The monomer–dimer gas on a three-dimensional net with coordination 2 and 6

The infinite net has sites A, B and C in each cell (r₁,r₂,r₃). The bonds are A–A(1,0,0), A–B, A–B(−1,0,0), A–B(0,−1,0), A–C(0,0,−1), B–B(1,0,0), B–C and their translates, where a bare letter means cell 0. Dimers cover bonds, no two sharing a site, with activity z = 1/4. Bound the pressure p = lim (ln Z)/N per site.

Bounds are rounded outwards (lower ones down, upper ones up). Gaps and percentages come from the printed numbers.

By Heilmann–Lieb the matching polynomial's roots are real, with squares x ≤ 4(6 − 1) = 20. So p is the mean of g(x) = ½ ln(1 + (1/4)x), whose derivatives alternate in sign. By Godsil, ⟨xᵏ⟩ counts closed walks of length 2k on the tree of self-avoiding paths.

From A or B, the paths of 1, 2, … steps number 6, 26, 104, 410, 1612, and the closed walks of 2, 4, … steps 6, 6² + 5×5 + 1 = 62, 6³ + 2×6×26 + 5×5² + 1² + 104 = 758, then 10052 and 139824.
From C, the paths of 1, 2, … steps number 2, 10, 50, 198, 770, and the closed walks of 2, 4, … steps 2, 2² + 2×5 = 14, 2³ + 2×2×10 + 2×5² + 50 = 148, then 1834 and 24576.
With two rings of 3 bonds per cell, the mean first departs from that on the tree of all non-reversing paths at k = 3: 1676/3 − 6×2/3 = 1664/3.

For k = 0, 1, …, the moments mₖ = ⟨xᵏ⟩ begin 1, 14/3, 46, 1664/3, 21938/3, 101408, 1453044, 63913864/3. The means of (20 − x)xᵏ begin 46/3, 142/3, 1096/3, 11342/3, 134536/3, 575116.

A Gauss, Radau or Lobatto rule replaces the spectrum by a few weighted nodes with the same moments up to order K, fixing none, one or both ends of x's range as nodes. The others are the roots of a polynomial that is orthogonal under the weight which vanishes at those ends. The rule integrates a Hermite interpolant of g, whose remainder has one sign, so rules with a node at 0 give lower bounds and the others upper bounds.
K = 1: Lobatto gives (23/30) g(0) + (7/30) g(20), so p ≥ 0.209.
   Gauss gives g(14/3), so p ≤ 0.387.
K = 2: Radau gives (109/207) g(0) + (98/207) g(69/7), so p ≥ 0.294.
   Radau gives 0.9066 g(71/23) + (109/1167) g(20) ≈ 0.259 + 0.084, so p ≤ 0.343.
K = 3: Lobatto gives 0.4600 g(0) + 0.49933 g(548/71) + 0.040635 g(20) ≈ 0 + 0.268 + 0.036, so p ≥ 0.304.
   Gauss, from the roots of 109x² − 1530x + 2126, gives 0.7156 g(1.564) + 0.28443 g(12.473) ≈ 0.1181 + 0.2013, so p ≤ 0.320.
K = 4: Radau, from the roots of 1063x² − 19375x + 64637, gives 0.3577 g(0) + 0.4470 g(4.397) + 0.19532 g(13.830) ≈ 0 + 0.1657 + 0.1460, so p ≥ 0.3117.
   Radau, from the roots of 7563x² − 91525x + 102337, gives 0.6610 g(1.247) + 0.32116 g(10.855) + 0.01782 g(20) ≈ 0.0897 + 0.2107 + 0.0160, so p ≤ 0.3164.
K = 5: Lobatto, from the roots of 102337x² − 1668320x + 4702623, gives 0.3246 g(0) + 0.43685 g(3.6247) + 0.23057 g(12.678) + 0.008010 g(20) ≈ 0 + 0.14091 + 0.16460 + 0.00718, so p ≥ 0.3126.
   Gauss, from the roots of 13871x³ − 313294x² + 1692259x − 1179466, gives 0.5582 g(0.8157) + 0.30010 g(7.1106) + 0.1417 g(14.66) ≈ 0.05180 + 0.15329 + 0.10912, so p ≤ 0.3143.

Gaps are relative to the last row's midpoint, p ≈ 0.314, and some odd K are skipped.
K | p ≥ | p ≤ | gap/p
6 | 0.31340 | 0.31392 | 0.17%
7 | 0.31350 | 0.31369 | 0.061%
8 | 0.313588 | 0.313650 | 0.020%
10 | 0.3136104 | 0.3136182 | 0.0025%
12 | 0.3136132 | 0.3136143 | 0.00035%
These rules and 12 exact moments took 2 s. The Mayer series begins 7/12 − 23/32 + 13/9 − 10969/3072 ≈ −2.262, with growing terms. Over a range of z, K = 8 gives:
z | p ≥ | p ≤
1/16 | 0.115129 | 0.115130
1/8 | 0.196227 | 0.196230
1/4 | 0.313588 | 0.313650
1/2 | 0.46964 | 0.47036
1 | 0.6622 | 0.6666
5/2 | 0.961 | 0.985

The covered share of the sites is ρ = ⟨zx/(1 + zx)⟩. Its derivatives in x alternate too, and the rules without the top node are Padé approximants. These are the first few.
ρ ≤ 14z/(3 + 14z) ≤ 0.5385
ρ ≥ 98z/(21 + 207z) ≥ 0.3367
ρ ≤ (1526z + 6378z²)/(327 + 4590z + 6378z²) ≤ 0.4165
ρ ≥ (14882z + 124556z²)/(3189 + 58125z + 193911z²) ≥ 0.3855
ρ ≤ (194194z + 2471918z² + 3538398z³)/(41613 + 939882z + 5076777z² + 3538398z³) ≤ 0.3980
K = 12 gives 0.394602 ≤ ρ ≤ 0.394614. The Bethe approximation, which ignores rings, gives p ≈ 0.31390, and that lies 0.091% of p above the upper bound.